20 electrons with spin and two valleys in a two-dimensional parabolic dot

N = 20 electrons with spin and two valleys have H = Σ½(pᵢ² + rᵢ²) + ΣV(rᵢⱼ) on ℝ², in oscillator units, with V = 0.25/r for each of 190 pair distances r. E is the ground-state energy.

Bounds are rounded outwards (lower ones down, upper ones up). Gaps come from the printed numbers.

Filling shells gives 4 × 1 + 8 × 2 + 8 × 3 = 44 for V = 0, of which 43 is internal. Keeping fractions x of the internal kinetic energy and y of the trap leaves 43√(xy).

Tangent: convexity in r² gives 1/r ≥ 3/(2 × 2.4) − r²/(2 × 2.4³). Over 190 pairs that uses 20 × 0.25/2.4³ = 0.36169 of the trap, so E ≥ 1 + 43√0.63831 + 71.25/2.4, at least 65.04.

Pairs: give them 0.15 of the kinetic energy and 0.48 of the trap, as 0.3p²/20 + 0.48r²/40 + 0.25/r each. Its levels are certified to be at least 0.1947 if even and 0.1980 if odd, and the Young diagram [4⁵] allows the most even pairs, (190 − 10)/2 = 90. So E ≥ 1 + 43√(0.85 × 0.52) + 90 × 0.1947 + 100 × 0.1980 ≥ 66.91. Giving them everything, as Hall and Post do, yields 62.24.

Onsager: centre a countercharge 20 on the centre of mass, ρ = 0, with surface density ∝ √(3.1² − ρ²). In the plane its potential is at least 15π(1 − ρ²/19.22)/3.1, and its self-energy is 120π/3.1. Spreading each electron on a sphere of radius 3.1/√60 costs at most √60/3.1. As field energy is positive, ΣV + 0.39545 × ½Σρᵢ² ≥ 0.25 × (182.415 − 49.974) up to rounding, so E ≥ 1 + 43√0.60455 + 33.110, at least 67.54.

From above, average the C(12, 8) determinants of least quanta at internal frequency Ω. By relative quanta q, with 1/r in units of √(πΩ/2):
q | pairs | ⟨1/r⟩ | product
0 | 1095/22 | 1 | 49.773
1 | 840/11 | 1/2 | 38.182
2 | 360/11 | 1/2 | 16.364
3 | 290/11 | 3/8 | 9.886
4 | 105/22 | 3/8 | 1.790
The sum is 115.995, so the energy is 1 + 21.5(Ω + 1/Ω) + 36.345√Ω, and Ω = 0.71 gives E ≤ 77.18.

Relative to the shift 77.18 − 44, the gaps are 37% for the tangent, 31% for pairs and 29% for Onsager, so 67.54 ≤ E ≤ 77.18.

For other N:
N | free | tangent point | tangent bound | radius | Onsager | Ω | upper
10 | 16 | 2 | 21.87 | 2.7 | 21.57 | 0.75 | 25.42
19 | 41 | 2.35 | 60.13 | 3.05 | 62.20 | 0.71 | 71.21
21 | 47 | 2.4 | 70.03 | 3.1 | 73.01 | 0.7 | 83.28
40 | 120 | 2.85 | 193.31 | 3.6 | 211.37 | 0.65 | 234.64